A ring of 17 squares around 2/5 of a flux quantum

· A B C · ·
· D E F G ·
· H ○ I J ·
K L M N O P
· Q · · · ·

A flux f = 2/5 threads the hole ○, and the lettered unit squares are field-free, with Neumann walls. Bound the lowest eigenvalue λ₁ of the continuum magnetic Laplacian.

Bounds, including those on the difference between two levels, are rounded outwards (lower ones down, upper ones up). Gaps and that difference come from the printed bounds.

For an upper bound, let ψ have constant modulus, and let its phase change only across the strips from the hole to the outside: H and M of length 1; BE and IJ of length 2. They add like resistors, to Σ1/length = 3, so λ₁ ≤ (4π/5)²/(17×3) ≤ 0.124.

From below, split ψ into its means on the squares and a remainder, which costs at least π². That gives 1/λ₁ ≤ 1/a + 1/π², where a is the lowest level of the squares' graph Laplacian, with the phase 4π/5 on LM. Less 0.0509, that matrix has these Gaussian pivots:

square | neighbours | diagonal | pivot
A | B D | 1.9491 | 1.949
B | A C E | 2.9491 | 2.436
C | B F | 1.9491 | 1.539
D | A E H | 2.9491 | 2.299
E | B D F | 2.9491 | 1.731
F | C E G I | 3.9491 | 2.250
G | F J | 1.9491 | 1.505
H | D L | 1.9491 | 1.202
I | F J N | 2.9491 | 2.308
J | G I O | 2.9491 | 1.502
K | L | 0.9491 | 0.949
L | H K M Q | 3.9491 | 1.997
M | L N | 1.9491 | 1.448
N | I M O | 2.9491 | 1.689
O | J N P | 2.9491 | 1.171
P | O | 0.9491 | 0.095
Q | L | 0.9491 | 0.0025

All 17 are positive, so a > 0.0509 and λ₁ ≥ 0.0506. On Crouzeix–Raviart triangles of diameter h:

h | edges | Liu's bound | linear Ritz | gap/Ritz | time
1 | 115 | 0.0560 | 0.0728 | 23% | 20 ms
1/2 | 434 | 0.0602 | 0.0670 | 10% | 40 ms
1/4 | 1684 | 0.0620 | 0.0648 | 4.3% | 70 ms
1/8 | 6632 | 0.0628 | 0.0640 | 1.9% | 0.4 s

Given Liu's bound on a higher level, Lehmann–Goerisch with quartic elements encloses two.

f | graph bound | given | λ₁ | λ₂ | strips' bound
1/10 | 0.00346 | λ₃ ≥ 0.389 | 0.004345 to 0.004346 | 0.2772 to 0.2773 | π²/1275 ≤ 0.00775
1/5 | 0.0136 | λ₃ ≥ 0.414 | 0.01715 to 0.01716 | 0.2383 to 0.2385 | 4π²/1275 ≤ 0.0310
3/10 | 0.0300 | λ₃ ≥ 0.436 | 0.03761 to 0.03762 | 0.1955 to 0.1956 | 3π²/425 ≤ 0.0697
2/5 | 0.0506 | λ₃ ≥ 0.45 | 0.06338 to 0.06339 | 0.1552 to 0.1553 | 16π²/1275 ≤ 0.124
9/20 | 0.0604 | λ₃ ≥ 0.453 | 0.07553 to 0.07554 | 0.1393 to 0.1394 | 27π²/1700 ≤ 0.157
1/2 | 0.0650 | λ₃ ≥ 0.455 | 0.08133 to 0.08134 | 0.1323 to 0.1324 | π²/51 ≤ 0.194

At f = 1/2 they avoid crossing by 0.0509 to 0.0511, and the lower quartic state has these probabilities, in percent and uncertified:

   ·  6.4  7.6  8.9    ·    ·
   ·  4.2  6.6  8.8  9.9    ·
   ·  0.9    ○  8.0  9.6    ·
<0.1  0.1  2.0  6.3  9.4 11.0
   ·  0.3    ·    ·    ·    ·